Quenched free energy of a disordered Widom–Rowlinson chain

Two species share an infinite chain, one particle to a site, and unlike ones may not be neighbours. A step adds a site, with weight u or v for a particle of the first or second species, or w if it is empty. Steps are independently of type A with (u, v) = (3, 1) or B with (u, v) = (1, 3), equally likely, and w = 1 throughout. Bound γ = lim ⟨ln Z⟩/N = −βf per step.

Bounds are rounded outwards (lower ones down, upper ones up), and the gaps between them come from the printed numbers.

The state is the last site: empty, first or second species. From the old state (row) to the new (column), the transfer matrices are A = [1 3 1; 1 3 0; 1 0 1] and B = [1 1 3; 1 1 0; 1 0 3].

By Jensen, averaging Z itself bounds γ from above: (1/2)A + (1/2)B = [1 2 2; 1 2 0; 1 0 2] has the characteristic polynomial λ³ − 5λ² + 4λ + 4 and top eigenvalue (3 + √17)/2 ≈ 3.56155, so γ ≤ 1.2702. Multiplying each type's matrix by some c > 0 only adds ⟨ln c⟩ to γ, but can improve this annealed bound (Morita). Here that gains nothing. Such weights on runs of 2, 3 and 4 steps give 1.26666, 1.26591 and 1.265726. From below, ln Z is convex in the entries' logarithms, so each entry may be replaced by its geometric mean: [1 1.7321 1.7321; 1 1.7321 0; 1 0 1.7321] has eigenvalue 3.2629, and γ ≥ 1.1826.

End the product of matrices with the column e = (2, 1, 1), which doesn't change γ. A step M after the k steps W multiplies Z by a weighted mean of the ratios of WMe's components to We's, whatever came earlier. So the mean logarithms of the least and greatest ratio bound γ.
k = 0: Ae = (6, 5, 3): 3 to 5; Be = (6, 3, 5): 3 to 5. So ln 3 ≤ γ ≤ ln 5, or 1.098 ≤ γ ≤ 1.610.
k = 1: AAe = (24, 21, 9): 3 to 21/5; ABe = (20, 15, 11): 3 to 11/3; BAe = (20, 11, 15): 3 to 11/3; BBe = (24, 9, 21): 3 to 21/5. So ln 3 ≤ γ ≤ (1/2) ln(21/5) + (1/2) ln(11/3), or 1.098 ≤ γ ≤ 1.368.
k = 2: AAAe = (96, 87, 33): 11/3 to 29/7; AABe = (76, 65, 31): 65/21 to 31/9; ABAe = (68, 53, 35): 35/11 to 53/15; ABBe = (72, 51, 45): 17/5 to 45/11; BAAe = (72, 45, 51): 17/5 to 45/11; BABe = (68, 35, 53): 35/11 to 53/15; BBAe = (76, 31, 65): 65/21 to 31/9; BBBe = (96, 33, 87): 11/3 to 29/7. So 1.202 ≤ γ ≤ 1.333.
k = 3: AAAAe = (390, 357, 129): 43/11 to 119/29; AAABe = (302, 271, 107): 271/87 to 107/33; AABAe = (262, 227, 103): 103/31 to 227/65; AABBe = (270, 225, 117): 45/13 to 117/31; ABAAe = (258, 207, 123): 123/35 to 207/53; ABABe = (226, 173, 121): 173/53 to 121/35; ABBAe = (234, 169, 141): 47/15 to 169/51; ABBBe = (282, 195, 183): 65/17 to 61/15; BAAAe = (282, 183, 195): 65/17 to 61/15; BAABe = (234, 141, 169): 47/15 to 169/51; BABAe = (226, 121, 173): 173/53 to 121/35; BABBe = (258, 123, 207): 123/35 to 207/53; BBAAe = (270, 117, 225): 45/13 to 117/31; BBABe = (262, 103, 227): 103/31 to 227/65; BBBAe = (302, 107, 271): 271/87 to 107/33; BBBBe = (390, 129, 357): 43/11 to 119/29. So 1.233 ≤ γ ≤ 1.297.

Gaps are relative to the plain annealed bound's excess over the last row's midpoint, 0.0045.
k | sequences | γ ≥ | γ ≤ | gap | time
3 | 16 | 1.233 | 1.297 | 1422% | <0.01 s
4 | 32 | 1.250 | 1.282 | 711% | <0.01 s
5 | 64 | 1.258 | 1.274 | 356% | <0.01 s
6 | 128 | 1.2620 | 1.2693 | 162% | <0.01 s
7 | 256 | 1.2639 | 1.2675 | 80% | <0.01 s
8 | 512 | 1.2648 | 1.2666 | 40% | <0.01 s
10 | 2,048 | 1.26546 | 1.26588 | 9.3% | 0.01 s
12 | 8,192 | 1.265619 | 1.265716 | 2.2% | 0.04 s
14 | 32,768 | 1.265656 | 1.265680 | 0.53% | 0.2 s
16 | 131,072 | 1.2656651 | 1.2656705 | 0.12% | 0.8 s
18 | 524,288 | 1.2656671 | 1.2656685 | 0.031% | 3 s

The periodic chain AB = [5 4 6; 4 4 3; 2 1 6] grows at 1.2101 per step, below γ. Long pure stretches, with eigenvalues 4.0861 and 4.0861, give 1.4076, above γ.